The 2pσ level of ClLi¹⁹⁺ at R = 0.4 bohr

An electron in ℝ³ has H = −½Δ − 17/r_A − 3/r_B in atomic units, with A and B fixed 0.4 apart. In ξ = (r_A+r_B)/0.4 and η = (r_B−r_A)/0.4, 2pσ has axial angular momentum m = 0, no node in ξ and one node in η. We enclose the 2pσ eigenvalue E.

Bounds are rounded outwards (lower ones down, upper ones up). Gaps and percentages come from the printed numbers, unless stated otherwise.

At R = 0 the level is the 2p state of charge 20, at −50. 1sσ and 2pσ never cross, so at large R they end at −289/2 (n = 1 on A) and −289/8 (n = 2 on A), 2pσ with parabolic numbers n₁ = 0, n₂ = 1.

With E = −(25/2)p², 2r_Ar_B(H−E) splits into
X = −∂(ξ²−1)∂ + p²(ξ²−1) − 8ξ on ξ > 1 and Y = −∂(1−η²)∂ + p²(1−η²) − 5.6η on |η| < 1.
Let α be X's lowest eigenvalue, and β Y's second. Both grow with p, and they cancel at the p of 2pσ. So any p and λ with α ≥ λ ≥ −β prove E ≥ −(25/2)p², and the reverse inequalities prove the reverse.

For a lower bound take p = 1.98 and λ = −5.2, and put ν = 8/2p = 200/99 and x = 3.96(ξ−1). Expand in Laguerre functions, f = e^(−x/2) Σ cₖLₖ(x). X is the diagonal 7.92(k+1/2) − ν(ν−1) − 8, plus D†D with D = x d/dx + x/2 − 101/99. D†D is a sum of squares that link neighbouring k. Dropping the squares that reach k ≥ 2 can only lower X + 5.2. It leaves a diagonal tail ≥ 14.9 and this form, exact in the proof and rounded here:
−0.9010c₀² + 7.019c₁² + (1.020c₀ + c₁)².
Gaussian elimination, here and below on the exact form, gives the pivots 0.140 (c₀), 0.574 (c₁). Each negative one counts an eigenvalue under λ, and with no negative pivot, α ≥ −5.2.

On series Σ (2l+1)uₗPₗ(η) of Legendre polynomials, Y − 5.2 has the form Σ [(2l+1)(l²+l−10.8)uₗ² + 5.6(l+1)(uₗ−uₗ₊₁)² + 3.9204(l+1)(l+2)(uₗ−uₗ₊₂)²/(2l+3)]. Dropping the squares that reach l ≥ 5 leaves a tail ≥ 19.2 and this symmetric 5×5 band matrix:
l | diagonal | to l+1 | to l+2 | pivot
0 | −2.586 | −5.6 | −2.614 | −2.59
1 | −4.896 | −11.2 | −4.704 | 7.23
2 | 13.33 | −16.8 | −6.721 | 11.7
3 | 52.30 | −22.4 | – | 13.7
4 | 111.9 | – | – | 23.5
With one negative pivot, β ≥ 5.2 and E ≥ −(25/2)(1.98)² ≥ −49.1.

For an upper bound keep every square, but set the coefficients with k ≥ 2 or l ≥ 5 to zero, which can only raise α and β. At p = 1.95, λ = −5.28 and ν = 80/39, X + 5.28 gives
−0.9765c₀² + 6.824c₁² + (1.051c₀ + c₁)² + (0.05128c₁)²,
which is about −0.61 at (c₀, c₁) = (7, −1), so α < −5.28. Y − 5.28 gives Σ [(2l+1)(l²+l−10.88)uₗ² + 5.6(l+1)(uₗ−uₗ₊₁)² + 3.8025(l+1)(l+2)(uₗ−uₗ₊₂)²/(2l+3)]:
l | diagonal | to l+1 | to l+2 | pivot
0 | −2.745 | −5.6 | −2.535 | −2.75
1 | −5.277 | −11.2 | −4.563 | 6.15
2 | 12.65 | −16.8 | −6.519 | 9.08
3 | 60.05 | −22.4 | – | 6.83
4 | 149.4 | – | – | −62.9
With 2 negative pivots, β < 5.28 and E < −47.5.

Keeping N Laguerre and L Legendre terms, and tuning p, gives these bounds on E. The spreads are the distances between the two bounds on α, and on β, at the true p.
N | L | α spread | β spread | lower | upper | gap/(−E) | time
0 | 0 | – | – | −406 | none | – | 6 ms
2 | 3 | 3×10⁻⁵ | 2 | −58.7 | −44.5 | 30% | 7 ms
2 | 5 | 3×10⁻⁵ | 0.1 | −48.65 | −47.79 | 1.8% | 6 ms
2 | 7 | 3×10⁻⁵ | 0.0003 | −47.8501 | −47.8471 | 0.0063% | 7 ms
2 | 9 | 3×10⁻⁵ | 2×10⁻⁷ | −47.84747 | −47.84718 | 0.00061% | 7 ms
3 | 9 | 3×10⁻⁷ | 2×10⁻⁷ | −47.8472474 | −47.8472427 | 9.8×10⁻⁶% | 6 ms
The first row, with no squares, solves 2p + 4/p − 16/p² = 11.6. With long cuts but one whole group of squares omitted, the bound is −169 without 5.6(1−η) (253% too low), −105 without p²(1−η²) (119% too low) and −54.1 without D†D (13% too low).

Uncertified, the eigenfunctions of X and Y for 2pσ have ⟨ξ⟩ = 1.331, ⟨ξ²⟩ = 1.875, ⟨η⟩ = −0.036 and ⟨η²⟩ = 0.309. So ⟨1/r_A⟩ = 5(1.331 − 0.036)/(1.875 − 0.309) = 4.13, ⟨1/r_B⟩ = 5(1.331 + 0.036)/(1.875 − 0.309) = 4.36. Their unrounded values give ⟨−½Δ⟩ = 35.6 and, by the virial theorem, dE/dR = 31.

Changing the number of η nodes from 1, cuts that reach a gap of 0.01% before rounding give:
level | ξ, η nodes | p | N | L | E
1sσ | 0, 0 | 3.5 | 2 | 8 | [−152.02, −152.01]
2pσ | 0, 1 | 2.0 | 2 | 7 | [−47.851, −47.847]
3dσ | 0, 2 | 1.4 | 3 | 7 | [−25.224, −25.221]
4fσ | 0, 3 | 1.0 | 4 | 8 | [−12.883, −12.882]
5gσ | 0, 4 | 0.80 | 5 | 8 | [−8.0790, −8.0788]